One electron on the bare nuclei of C₄H₆O (SMILES C=C=COC)

The 11 nuclei of C₄H₆O are fixed by this idealized Z-matrix, in bohr and degrees:
C1
C2 C1 2.45
C3 C2 2.45 C1 180
O4 C3 2.6 C2 117
C5 O4 2.7 C3 112 C2 180
H6 C1 2.05 C2 121 O4 180
H7 C1 2.05 C2 120 H6 180
H8 C3 2.05 C2 124 O4 180
H9 C5 2.05 O4 108 C3 180
H10 C5 2.05 O4 111 C3 60
H11 C5 2.05 O4 111 C3 −60
One nonrelativistic electron in ℝ³ has H = −½Δ − Σ Zᵢ/rᵢ in atomic units. We enclose the deepest levels of this ion, C₄H₆O³⁷⁺.

Bounds are rounded outwards (lower ones down, upper ones up). Percentages come from the printed numbers.

Near a nucleus Z, the other 10 attract by Φ + U₁ + U₂ + …, where the multipole Uₗ has the angular mean square (Mₗrˡ)²/(2l+1), so M₁ is the field. Its 1s level should be near e = −Z²/2 − Φ. Distances are shown rounded, but all sums use them unrounded.
C1: Φ = 6/2.45 + 6/4.9 + 8/6.51 + 6/9.01 + 2×1/2.05 + 1/6.28 + 1/10.4 + 2×1/9.62 ≈ 7.008, so e ≈ −25.008. The fields, 1.0 from C2, 0.25 from C3, 0.24 from H6, 0.24 from H7 and 6 more, combine to M₁ = 1.31; M₂ = 0.495 and M₃ = 0.244.
C2: Φ = 2×6/2.45 + 8/4.31 + 6/6.65 + 1/3.92 + 1/3.90 + 1/3.98 + 1/8.15 + 2×1/7.24 ≈ 8.819, so e ≈ −26.819. The fields, 1.0 from C1, 1.0 from C3, 0.43 from O4, 0.14 from C5 and 6 more, combine to M₁ = 0.549; M₂ = 0.935 and M₃ = 0.022.
C3: Φ = 6/4.9 + 6/2.45 + 8/2.6 + 6/4.39 + 1/6.21 + 1/6.19 + 1/2.05 + 1/6.13 + 2×1/4.93 ≈ 9.495, so e ≈ −27.495. The fields, 1.2 from O4, 1.0 from C2, 0.31 from C5, 0.25 from C1 and 6 more, combine to M₁ = 1.07; M₂ = 0.656 and M₃ = 0.328.
O4: Φ = 6/6.51 + 6/4.31 + 6/2.6 + 6/2.7 + 1/8.22 + 1/7.13 + 1/4.02 + 1/3.86 + 2×1/3.93 ≈ 8.124, so e ≈ −40.124. The fields, 0.89 from C3, 0.82 from C5, 0.32 from C2, 0.14 from C1 and 6 more, combine to M₁ = 1.18; M₂ = 0.498 and M₃ = 0.213.
C5: Φ = 6/9.01 + 6/6.65 + 6/4.39 + 8/2.7 + 1/10.5 + 1/9.80 + 1/4.66 + 3×1/2.05 ≈ 7.771, so e ≈ −25.771. The fields, 1.1 from O4, 0.31 from C3, 0.24 from H9, 0.24 from H10 and 6 more, combine to M₁ = 1.38; M₂ = 0.364 and M₃ = 0.251.

Cutting space into disjoint balls and their exterior, with Neumann conditions, lowers every level. For a nucleus alone in a ball of radius d, the slopes of hydrogen's regular s and p solutions at Zd give floors, in units of Z²: O (d = 0.7) has its first two levels above −0.503×64 and −0.181×64; C (d = 0.9) has its first two levels above −0.504×36 and −0.183×36; H (d = 0.6) has no level under −2.557. In O4's ball the others attract by at most Σ Z/(distance − 0.7) ≈ 6/5.81 + 6/3.61 + 6/1.9 + 6/2 + 1/7.52 + 1/6.43 + 1/3.32 + 1/3.16 + 2×1/3.23, which rounds up to 10.4. The exterior's potential is harmonic, so it is lowest on some ball's surface. For each ball, here are that attraction, the floors under its first two levels, and the floor under the potential on its surface.
ball | others | first | second | surface
C1 | 9.8 | −28.0 | −16.4 | −16.5
C2 | 12.6 | −30.8 | −19.2 | −19.3
C3 | 13.8 | −32.0 | −20.4 | −20.5
O4 | 10.4 | −42.6 | −22.0 | −21.9
C5 | 11.1 | −29.3 | −17.7 | −17.8
H8 (the worst H) | 11.8 | −14.4 | – | −13.5
So at most 5 levels lie under ρ = −22, set by O4's second level, and the ground energy is at least −42.6, against −722 for the united atom.

With that count, Temple's lower bound lies about σ²/(−22 − e) under the energy of a trial function with variance σ². A plain 1s has σ² ≈ M₁²/Z² + 9M₂²/2Z⁴ + 45M₃²/Z⁶. The factor 1 + Σ Uₗ(1/(lZ²) + r/((l+1)Z)), over l ≤ L, cancels those multipoles and gains about 9M₁²/4Z⁴ + 15M₂²/2Z⁶ + 525M₃²/8Z⁸.
C1: σ² ≈ 1.31²/36 + 0.495²/288 + 0.244²/1037 ≈ 0.049, and with every remainder bounded it is at most 0.050, costing 0.050/3.01 = 0.017. Polarizing gains 0.0030 + 3.9×10⁻⁵ + 2.3×10⁻⁶, and leaves σ² ≤ 0.0014, 0.00020, 0.00012 for L = 1, 2, 3.
C2: σ² ≈ 0.549²/36 + 0.935²/288 + 0.022²/1037 ≈ 0.011, and with every remainder bounded it is at most 0.012, costing 0.012/4.82 = 0.0025. Polarizing gains 0.00052 + 0.00014 + 1.9×10⁻⁸, and leaves σ² ≤ 0.0033, 3.5×10⁻⁵, 3.3×10⁻⁵ for L = 1, 2, 3.
C3: σ² ≈ 1.07²/36 + 0.656²/288 + 0.328²/1037 ≈ 0.033, and with every remainder bounded it is at most 0.034, costing 0.034/5.50 = 0.0062. Polarizing gains 0.0020 + 6.9×10⁻⁵ + 4.2×10⁻⁶, and leaves σ² ≤ 0.0018, 0.00021, 5.9×10⁻⁵ for L = 1, 2, 3.
O4: σ² ≈ 1.18²/64 + 0.498²/910 + 0.213²/5825 ≈ 0.022, and with every remainder bounded it is at most 0.023, costing 0.023/18.1 = 0.0013. Polarizing gains 0.00076 + 7.1×10⁻⁶ + 1.8×10⁻⁷, and leaves σ² ≤ 0.00030, 1.5×10⁻⁵, 4.9×10⁻⁶ for L = 1, 2, 3.
C5: σ² ≈ 1.38²/36 + 0.364²/288 + 0.251²/1037 ≈ 0.053, and with every remainder bounded it is at most 0.054, costing 0.054/3.77 = 0.014. Polarizing gains 0.0033 + 2.1×10⁻⁵ + 2.5×10⁻⁶, and leaves σ² ≤ 0.00096, 0.00022, 0.00013 for L = 1, 2, 3.

Lehmann's method treats the 5 functions together: if (H−λ)(H−ρ) is negative on the span of m of them, m levels lie between λ and ρ. Terms between sites are bounded by Cauchy–Schwarz. This and Ritz's upper bounds take 0.6 s of interval arithmetic. The table has each level's enclosure without polarization, its widths before rounding as L grows, and the best enclosure.
level | near | L=0 | widths at L=1, 2, 3 | best | width/Φ
1 | O4 | [−40.1252, −40.1238] | 2×10⁻⁵, 8×10⁻⁷, 2×10⁻⁷ | [−40.1246619, −40.1246616] | 4×10⁻⁶%
2 | C3 | [−27.5015, −27.4952] | 0.0003, 4×10⁻⁵, 1×10⁻⁵ | [−27.49732, −27.49730] | 0.0002%
3 | C2 | [−26.8213, −26.8188] | 0.0007, 1×10⁻⁵, 1×10⁻⁵ | [−26.81951, −26.81949] | 0.0002%
4 | C5 | [−25.785, −25.770] | 0.0003, 5×10⁻⁵, 3×10⁻⁵ | [−25.77400, −25.77395] | 0.0006%
5 | C1 | [−25.025, −25.007] | 0.0005, 6×10⁻⁵, 4×10⁻⁵ | [−25.01091, −25.01087] | 0.0006%

The C levels spread over at least 2.48, from C3 up to C1. To more digits C5's e is in [−25.7706073, −25.7706072], so level 4 lies between 0.00334 and 0.00340 below it. The balls' −42.6 was 6.2% too low.